Is the CCSD density matrix that of any state? Dichloroacetylene (ClCCCl) with C1–Cl1 at 2.4 Å, (10e, 8o)

The model geometry is linear, with these bond lengths in Å: C1–Cl1, C2–Cl2 1.63; C1–C2 1.20. From there C1–Cl1 is set to 2.4 Å, the pieces moving rigidly. H is the Coulomb Hamiltonian of 10 electrons in the 8 natural orbitals of a ¹A₁ CASSCF/cc-pVDZ solution, with 18 inner orbitals (12 a₁, 3 b₁, 3 b₂) kept full. This finite model is defined by its integrals in double precision, and its lower bounds say nothing about the continuum.

Orbitals (C2v labels; main atomic weights):
1 (b₁), 2 (b₂): π on Cl2; Cl2 3p 82%, Cl1 3p 14%
3 (b₁), 4 (b₂): π(C1–C2); C1 2p 51%, C2 2p 47%
5 (a₁): σ(C1–Cl1); Cl1 3p 52%, C1 2p 27%
6 (a₁): σ*(C1–Cl1); Cl1 3p 47%, C1 2p 29%
7 (b₁), 8 (b₂): π*(C1–C2); C1 2p 48%, C2 2p 48%

The determinant Φ with occupations |22222000⟩ lies at −994.5046 hartree. E is H's lowest singlet eigenvalue, in millihartree (mEh) from there, and −E will be called the correlation energy. Which positivity conditions do the CCSD moments break, and does that take the CCSD energy below E?

Energy bounds are rounded outwards (lower ones down, upper ones up), and the Hartree–Fock, MP2, CCSD and CCSD(T) energies towards E. The bounds' gaps, and the percentages that follow, come from the printed numbers.

⟨H⟩ is linear in the one- and two-electron density matrices (the moments), so its minimum under conditions that every state obeys is a lower bound, here certified in interval arithmetic. The minimizing moments are called the optimum. With annihilators a, occupations n = a†a and their total N, ⟨B†B⟩ ≥ 0 for any linear combination B of monomials aa (D), a†a† (Q) or a†a (G). For aaa (T1) or a†aa (T2), the three-electron terms cancel in ⟨B†B + BB†⟩ ≥ 0. The moments are spin-invariant, and obey the sum rules ⟨X(N − 10)⟩ = ⟨XS_z⟩ = 0 for X = 1 or a†a.

Full CI (326 ¹A₁ functions) gives a state Ψ with the leading weights |22222000⟩ 0.834, |22220200⟩ 0.088, |22112011⟩ 0.019, |22022020⟩ 0.015, |22202002⟩ 0.015, |22121110⟩ 0.0090. Ψ proves E ≤ −140.466 and is numerically exact, so a lower bound's gap to that is its own slack. MP2, CCSD (iterated from the CISD amplitudes) and CCSD(T) are floating-point values for the same H, on the restricted Hartree–Fock solution that Φ relaxes to. Its HOMO–LUMO gap is 0.39 hartree. In mEh from Φ, it lies at −0.058, MP2 at −104.181, CCSD at −139.489 and CCSD(T) at −139.770.

The CCSD moments are symmetrized matrix elements between its left (Λ) and right states. They obey the sum rules and give its energy, but since the two states differ, squares need not be positive. Like the optima, they are uncertified. In this selection, n with no arrow counts both spins, and S is an orbital's spin.
rounded mean of | Ψ | CCSD | DQG+T1+T2 | DQG
n₁, n₂ | 1.999 | 1.999 | 1.999 | 1.998
n₃, n₄ | 1.931 | 1.932 | 1.929 | 1.908
n₅ | 1.790 | 1.788 | 1.790 | 1.782
n₆ | 0.210 | 0.213 | 0.211 | 0.244
n₇, n₈ | 0.070 | 0.068 | 0.072 | 0.081
a†₆↑a†₆↓a₅↓a₅↑ | −0.290 | −0.291 | −0.289 | −0.298
a†₇↑a†₇↓a₃↓a₃↑ | −0.132 | −0.131 | −0.133 | −0.146
a†₈↑a†₈↓a₃↓a₃↑ | −0.017 | −0.016 | −0.016 | −0.020
S₃·S₇ | −0.012 | −0.011 | −0.012 | −0.014
S₇·S₈ | −0.008 | −0.008 | −0.008 | −0.008

An eigenvalue is the least value of a condition's mean square over B with coefficients of norm 1. For the CCSD moments:
condition | eigenvalue | its operator B
D | −0.00082 | 0.71 a₆↓a₆↑ − 0.47 a₇↓a₇↑ − 0.47 a₈↓a₈↑ + 0.22 a₅↓a₅↑ + …
Q | −0.00082 | 0.72 a†₅↑a†₅↓ − 0.46 a†₃↑a†₃↓ − 0.46 a†₄↑a†₄↓ + 0.23 a†₆↑a†₆↓ + …
G | −0.0011 | 0.58 a†₃↑a₇↓ + 0.58 a†₄↑a₈↓ + 0.55 a†₅↑a₆↓ − 0.11 a†₆↑a₅↓ + …
T1 | −0.00077 | 0.68 a₆↓a₆↑a₂↑ − 0.54 a₈↓a₈↑a₂↑ − 0.39 a₇↓a₇↑a₂↑ + 0.21 a₅↓a₅↑a₂↑ + 0.11 a₈↑a₆↓a₅↑ + …
T2 | −0.0023 | 0.50 n₆↓a₅↑ + 0.47 n₆↑a₅↑ − 0.43 a†₅↓a₆↓a₆↑ − 0.41 n₅↓a₅↑ − 0.15 a†₇↓a₆↓a₃↑ + …

CCSD violates D, for example on orbitals 5 [σ(C1–Cl1)] and 6 [σ*(C1–Cl1)]. Take B₁ = a₅↓a₅↑ and B₂ = a₆↓a₆↑.
rounded mean of | Ψ | CCSD
B₁†B₁ = n₅↑n₅↓ | 0.88556 | 0.88300
B₂†B₂ = n₆↑n₆↓ | 0.09536 | 0.09549
B₁†B₂ = a†₅↑a†₅↓a₆↓a₆↑ | −0.28963 | −0.29087
In the last column the cross term's size exceeds the Cauchy–Schwarz limit √(0.88300×0.09549) = 0.29038. For B = B₁ + 3B₂, ⟨B†B⟩ = 0.88300 + 9×0.09549 − 6×0.29087 = −0.00281, against 0.00602 in Ψ.

CCSD violates Q, for example on orbitals 5 [σ(C1–Cl1)] and 6 [σ*(C1–Cl1)]. Take B₁ = a†₆↑a†₆↓ and B₂ = a†₅↑a†₅↓.
rounded mean of | Ψ | CCSD
B₁†B₁ = (1−n₆↑)(1−n₆↓) = 1 − n₆↑ − n₆↓ + n₆↑n₆↓ | 0.8853 | 0.8829
B₂†B₂ = (1−n₅↑)(1−n₅↓) = 1 − n₅↑ − n₅↓ + n₅↑n₅↓ | 0.0951 | 0.0954
B₁†B₂ = a₆↓a₆↑a†₅↑a†₅↓ = a†₅↑a†₅↓a₆↓a₆↑ | −0.2896 | −0.2909
In the last column the cross term's size exceeds the Cauchy–Schwarz limit √(0.8829×0.0954) = 0.2902. For B = B₁ + 3B₂, ⟨B†B⟩ = 0.8829 + 9×0.0954 − 6×0.2909 = −0.0039, against 0.0036 in Ψ.

CCSD violates G, for example on orbitals 3, 4 [π(C1–C2)] and 7, 8 [π*(C1–C2)]. Take B₁ = a†₇↑a₄↓, B₂ = a†₈↑a₃↓ and B₃ = a†₃↑a₈↓.
rounded mean of | Ψ | CCSD
B₁†B₁ = n₄↓(1−n₇↑) = n₄↓ − n₄↓n₇↑ | 0.93965 | 0.93919
B₂†B₂ = n₃↓(1−n₈↑) = n₃↓ − n₃↓n₈↑ | 0.93965 | 0.93919
B₃†B₃ = (1−n₃↑)n₈↓ = n₈↓ − n₃↑n₈↓ | 0.00902 | 0.00717
B₁†B₂ = a†₄↓a₇↑a†₈↑a₃↓ = −a†₄↓a†₈↑a₇↑a₃↓ | 0.00273 | 0.00278
B₁†B₃ = a†₄↓a₇↑a†₃↑a₈↓ = −a†₃↑a†₄↓a₈↓a₇↑ | 0.08362 | 0.08161
B₂†B₃ = a†₃↓a₈↑a†₃↑a₈↓ = −a†₃↑a†₃↓a₈↓a₈↑ | 0.01652 | 0.01634
For B = 4B₁ + B₂ − 43B₃, the last column gives ⟨B†B⟩ = 16×0.93919 + 0.93919 + 1849×0.00717 + 8×0.00278 − 344×0.08161 − 86×0.01634 = −0.23328, against 2.48787 in Ψ.

CCSD violates T1, for example on orbitals 1 [π on Cl2], 3 [π(C1–C2)] and 7, 8 [π*(C1–C2)]. Take B₁ = a₃↓a₃↑a₁↑, B₂ = a₈↓a₈↑a₁↑ and B₃ = a₇↓a₇↑a₁↑ (braces are anticommutators).
rounded mean of | Ψ | CCSD
{B₁†, B₁} = n₁↑n₃↑n₃↓ + (1−n₁↑)(1−n₃↑)(1−n₃↓) = 1 − n₁↑ − n₃↑ − n₃↓ + n₁↑n₃↑ + n₁↑n₃↓ + n₃↑n₃↓ | 0.9498 | 0.9501
{B₂†, B₂} = n₁↑n₈↑n₈↓ + (1−n₁↑)(1−n₈↑)(1−n₈↓) | 0.0195 | 0.0184
{B₃†, B₃} = n₁↑n₇↑n₇↓ + (1−n₁↑)(1−n₇↑)(1−n₇↓) | 0.0192 | 0.0181
{B₁†, B₂} = [n₁↑ + (1−n₁↑)]a†₃↑a†₃↓a₈↓a₈↑ = a†₃↑a†₃↓a₈↓a₈↑ | −0.0165 | −0.0163
{B₁†, B₃} = [n₁↑ + (1−n₁↑)]a†₃↑a†₃↓a₇↓a₇↑ = a†₃↑a†₃↓a₇↓a₇↑ | −0.1319 | −0.1315
{B₂†, B₃} = [n₁↑ + (1−n₁↑)]a†₈↑a†₈↓a₇↓a₇↑ = a†₈↑a†₈↓a₇↓a₇↑ | 0.0044 | 0.0046
For B = B₁ − B₂ + 7B₃, the last column gives ⟨B†B + BB†⟩ = 0.9501 + 0.0184 + 49×0.0181 + 2×0.0163 − 14×0.1315 − 14×0.0046 = −0.0174, against 0.0349 in Ψ.

CCSD violates T2, for example on orbitals 1 [π on Cl2], 5 [σ(C1–Cl1)] and 6 [σ*(C1–Cl1)]. Take B₁ = a†₁↓a₆↓a₆↑ and B₂ = a†₁↓a₅↓a₅↑.
rounded mean of | Ψ | CCSD
{B₁†, B₁} = (1−n₁↓)n₆↑n₆↓ + n₁↓(1−n₆↑)(1−n₆↓) = n₁↓ − n₁↓n₆↑ − n₁↓n₆↓ + n₆↑n₆↓ | 0.88512 | 0.88271
{B₂†, B₂} = (1−n₁↓)n₅↑n₅↓ + n₁↓(1−n₅↑)(1−n₅↓) | 0.09524 | 0.09553
{B₁†, B₂} = [(1−n₁↓) + n₁↓]a†₆↑a†₆↓a₅↓a₅↑ = a†₆↑a†₆↓a₅↓a₅↑ | −0.28963 | −0.29087
In the last column the cross term's size exceeds the Cauchy–Schwarz limit √(0.88271×0.09553) = 0.29039. For B = B₁ + 3B₂, ⟨B†B + BB†⟩ = 0.88271 + 9×0.09553 − 6×0.29087 = −0.00274, against 0.00450 in Ψ.

The lower bounds L are:
conditions | L | gap over −E | seconds
DQ | −582.295 | 315% | 0.09
DQG | −152.757 | 8.8% | 0.1
DQG+T1 | −145.134 | 3.3% | 0.4
DQG+T1+T2 | −141.445 | 0.70% | 2.1
Each comes with an identity ⟨H⟩ − L = a sum of squares, which holds for any moments that obey the sum rules. Split by condition, the certificates found give, in mEh:
certificate | moments | D | Q | G | T1 | T2 | rounding | ⟨H⟩ − L
DQ | Ψ | 132.280 | 309.548 | – | – | – | 0.001 | 441.829
DQ | CCSD | 132.231 | 310.575 | – | – | – | 0.000 | 442.806
DQG | Ψ | 1.883 | 2.185 | 8.222 | – | – | 0.001 | 12.291
DQG | CCSD | 1.928 | 2.022 | 9.318 | – | – | 0.000 | 13.268
DQG+T1 | Ψ | 0.000 | 0.240 | 2.415 | 2.012 | – | 0.001 | 4.668
DQG+T1 | CCSD | 0.000 | 0.022 | 4.389 | 1.234 | – | 0.000 | 5.645
DQG+T1+T2 | Ψ | 0.013 | 0.034 | 0.295 | 0.001 | 0.633 | 0.003 | 0.979
DQG+T1+T2 | CCSD | −0.002 | −0.095 | 1.062 | 0.003 | 0.987 | 0.001 | 1.956

CCSD is at least 0.977 mEh above E (about 0.70% of −E), although no state has its moments. CCSD(T) is at least 0.696 mEh above E (about 0.50% of −E). MP2 is at least 36.285 mEh above E (about 26% of −E).